A ground-state bootstrap for the chain of ℤ₂ matter and link spins

Each cell n ∈ ℤ has two spins ½, with Pauli matrices (Xₙ, Yₙ, Zₙ) and (X′ₙ, Y′ₙ, Z′ₙ), and

H = Σₙ [−XₙZ′ₙXₙ₊₁ − 0.25 Zₙ − X′ₙ − 0.5 Z′ₙ].

Without a trial state, bound ⟨X′ₙ⟩ and the energy per cell, e, in every translation-invariant ground state.

Bounds are rounded outwards (lower ones down, upper ones up). Widths and percentages come from the printed bounds.

A ground state is stationary and no local operator A can lower its energy, so ⟨[H, A]⟩ = 0 and ⟨A†[H, A]⟩ ≥ 0. For example,

[H, Xₙ] = 2i(−0.25Yₙ),
[H, Zₙ] = 2i(Xₙ₋₁Z′ₙ₋₁Yₙ + YₙZ′ₙXₙ₊₁),
[H, X′ₙ] = 2i(−0.5Y′ₙ − XₙY′ₙXₙ₊₁),
[H, Z′ₙ] = 2i(Y′ₙ).

A semidefinite program over locally translation-invariant density matrices on five spins (ordered 1, 1′, 2, …) gives only ⟨X′ₙ⟩ ≥ −1. Each line adds one equation, or the real part of one inequality, rescaled and with its strings translated to the origin. It was picked for its gain and brevity, from up to 12 violated ones tried at that step. Its value at the previous optimum and the program's new bound follow. Any last steps that gained almost nothing are left out.
- A = Y′₁ + 2iZ′₁: ⟨10X′₁ + Z′₁ + 2X₁Z′₁X₂⟩ ≥ 8 (was −10.00), and now ⟨X′ₙ⟩ ≥ 0.549.
- A = X₁Y₂: ⟨4Z′₁Z₂ − X₁X₂ + Y₁Y₂ + 4X₁Z₂Z′₂X₃⟩ = 0 (was −1.00), and now ⟨X′ₙ⟩ ≥ 0.552.

Starting afresh from ⟨X′ₙ⟩ ≤ 1:
- A = X₁Y′₁X₂: ⟨4X′₁ + 2X₁X′₁X₂ − X₁Y′₁Y₂ − 4X₁Z′₁X₂ − Y₁Y′₁X₂⟩ = 0 (was 4.00), and now ⟨X′ₙ⟩ ≤ 0.914.
- A = X₁X′₁Y₂X′₂: ⟨X₁X′₁X₂X′₂ − 2X₁X′₁Y₂Y′₂ − 2X₁Y′₁Y₂X′₂ − Y₁X′₁Y₂X′₂⟩ = 0 (was −1.75), and now ⟨X′ₙ⟩ ≤ 0.874.
- A = 2X₁ + iY₁X′₁: ⟨5Z₁ − 4X′₁ + 2Z′₁ + 4X₁Z′₁X₂⟩ ≥ 0 (was −2.64), and now ⟨X′ₙ⟩ ≤ 0.845.
- A = Y′₁Z₂X′₂: ⟨X′₁Z₂X′₂ − Y′₁Z₂Y′₂ − 2Z′₁Z₂X′₂⟩ = 0 (was 0.24), and now ⟨X′ₙ⟩ ≤ 0.841.

Starting afresh from e ≤ 1.836:
- A = Z₂ + 2iY′₁Z₂ − Z′₁Z₂: ⟨2X′₁ + 2Z′₁ − X₁X₂ + X₁X′₁X₂ + 4X₁Z′₁X₂ − 2X′₁X₂Z′₂X₃ − Z′₁X₂Z′₂X₃⟩ ≥ 2 (was −8.83), and now e ≤ 0.706.
- A = X₁ + 2iX₁Y′₁ − 2X₁Z′₁: ⟨9Z₁ + 28X′₁ + 16Z′₁ − 8Z₁X′₁ − 4Z₁Z′₁ − 8X₁X′₁X₂ + 16X₁Z′₁X₂⟩ ≥ 32 (was −35.95), and now e ≤ −0.616.
- A = X₁Y′₁X₂: ⟨4X′₁ + 2X₁X′₁X₂ − X₁Y′₁Y₂ − 4X₁Z′₁X₂ − Y₁Y′₁X₂⟩ = 0 (was 3.63), and now e ≤ −0.876.

The state may be averaged over complex conjugation and over the Pauli strings that commute with H, which settles many equations. With the remaining ones that fit the window (for single strings A within it), and the inequalities of all A on k adjacent spins, the bounds are as follows. Where a smaller program happened to certify slightly more, the tables keep its bound. Widths are those of e, relative to the estimate |e| ≈ 1.82835 from the trial state below.

spins | k | equations | ⟨X′ₙ⟩ | e | width / |e| | time
3 | 1 | 2 | 0.557 to 0.915 | −1.857 to −1.180 | 37% | 0.09 s
4 | 1 | 12 | 0.562 to 0.865 | −1.851 to −1.259 | 32% | 0.1 s
5 | 3 | 56 | 0.574 to 0.742 | −1.83356 to −1.688 | 8.0% | 1 s
6 | 3 | 240 | 0.575 to 0.741 | −1.83356 to −1.699 | 7.4% | 16 s

A matrix-product state of bond dimension 16 has ⟨X′ₙ⟩ = 0.5757 and proves e ≤ −1.82835. On five spins:

conditions | ⟨X′ₙ⟩
equations only | −0.858 to 0.858
equations, k = 1 | 0.562 to 0.840
equations, k = 2 | 0.567 to 0.818
equations, k = 3 | 0.574 to 0.742
e ≤ −1.82835 only | 0.506 to 0.662
equations, k = 3, e ≤ −1.82835 | 0.574 to 0.591

On five spins positivity alone gives e ≥ −1.83567, and commutators raise that to −1.83356, closing about 29% of its gap to −1.82835. Without a trial state, the best bounds are 0.575 ≤ ⟨X′ₙ⟩ ≤ 0.741 and −1.83356 ≤ e ≤ −1.699. They come from the first table's row for six spins. The programs' certificates are not printed.